Frustrating spins 1/2 on an 8-site fragment of the triangular lattice

All 8 sites have spin s = 1/2. H = Σ J Sᵢ·Sⱼ over 11 bonds:
J = 3 on 2–3, 3–5, 4–6, 6–7
J = 1 on 1–3, 3–4, 5–6, 6–8
J = x on 1–4, 4–5, 5–8
As x rises from 0, bound the first point x* at which the ground state's total spin changes.

Bounds are rounded outwards (lower ones down, upper ones up), and the intercepts and slopes of the states' lines are rounded up. Percentages come from the printed bounds.

Write H = A + xB. For x ≤ 0, Lieb–Mattis applies to the sublattices {1,2,4,5,7,8} and {3,6}, of spins 6×1/2 = 3 and 2×1/2 = 1, so S = 2. Let E be the lowest energy with S = 2, and F that of the other 4 sectors. Certified diagonalization (<0.1 s) gives, at x = 0:
S | multiplets | energy ≥ | slope ⟨B⟩ ≤
0 | 14 | −6.070 | −0.950
1 | 28 | −6.329 | −0.042
2 | 20 | −6.527 | 0.591
3 | 7 | −1.676 | 0.681
4 | 1 | 3.999 | 0.751

Split B into solvable pieces, with S(…) summing spins:
  0.5 S₄·S(1,5) ≥ −0.5×(1/2)×(1 + 1) = −0.5; likewise S₅·S(4,8)
  0.5 S₁·S₄ ≥ −0.5×(1/2)×(1/2 + 1) = −0.375; likewise S₅·S₈
Pairs in several pieces get their full J: 2×0.5 = 1 on 1–4, 4–5 (and pairs equivalent by symmetry). So B ≥ −2×0.5 − 2×0.375 = −1.75. By Weyl, F ≥ −6.329 − 1.75x while E's state at x = 0 gives E ≤ −6.526 + 0.591x, so x* ≥ 0.197/2.341 ≥ 0.0841.

E and F are concave, so they lie above their chords and below their states' lines ⟨A⟩ + x⟨B⟩. The spin holds while one of E's lines is under F's chords, and has changed once one of F's lines is under E's chords. A coarse scan first finds the spin changed at x = 0.5, so start there.
x = 0.5: E ≥ −6.245 with line −6.511 + 0.536x, and F ≥ −6.599 (S = 0) with line −6.023 − 1.15x.
  −6.526 + 0.591x minus F's chord is −0.197 at 0 and 0.3685 at 0.5, so x* ≥ 0.5×0.197/0.5655 ≥ 0.17.
  −6.023 − 1.15x minus E's chord is 0.504 at 0 and −0.353 at 0.5, so x* ≤ 0.5×0.504/0.857 ≤ 0.30.
x = 0.2: E ≥ −6.411 with line −6.524 + 0.572x, and F ≥ −6.353 (S = 1) with line −6.313 − 0.192x.
  [0, 0.2] is safe: at worst, at 0.2, −6.409 < −6.353.
  −6.524 + 0.572x minus F's chord is −0.0566 at 0.2 and 0.361 at 0.5, so x* ≥ 0.2 + 0.3×0.0566/0.4176 ≥ 0.240.
  −6.313 − 0.192x minus E's chord is 0.0596 at 0.2 and −0.164 at 0.5, so x* ≤ 0.2 + 0.3×0.0596/0.2236 ≤ 0.280.
x = 0.3: E ≥ −6.354 with line −6.521 + 0.561x, and F ≥ −6.376 (S = 1) with line −6.294 − 0.269x.
  −6.524 + 0.572x minus F's chord is −0.0566 at 0.2 and 0.0236 at 0.3, so x* ≥ 0.2 + 0.1×0.0566/0.0802 ≥ 0.2705.
  −6.294 − 0.269x minus E's chord is 0.0632 at 0.2 and −0.0207 at 0.3, so x* ≤ 0.2 + 0.1×0.0632/0.0839 ≤ 0.2754.
x = 0.273: E ≥ −6.3691 with line −6.5228 + 0.5634x, and F ≥ −6.3684 (S = 1) with line −6.3003 − 0.249x.
  [0.2, 0.273] is safe: at worst, at 0.273, −6.3689 < −6.3684.
  −6.5228 + 0.5634x minus F's chord is −0.0005918 at 0.273 and 0.02222 at 0.3, so x* ≥ 0.273 + 0.027×0.0005918/0.0228118 ≥ 0.2737.
  −6.3003 − 0.249x minus E's chord is 0.000823 at 0.273 and −0.021 at 0.3, so x* ≤ 0.273 + 0.027×0.000823/0.021823 ≤ 0.2741.

So 0.2737 ≤ x* ≤ 0.2741. The width is 0.15% of the lower end, and Weyl's bound reached 31% of that end. To first order in x, S = 0 would cross at (−6.07 + 6.527)/(0.591 + 0.95) ≈ 0.297. Classical spins start to cant near 0.434. Further diagonalization finds a ground state with S = 1 at x = 0.275; S = 0 at x = 0.5, 1, 1.5, 2, 3, 5 and 10.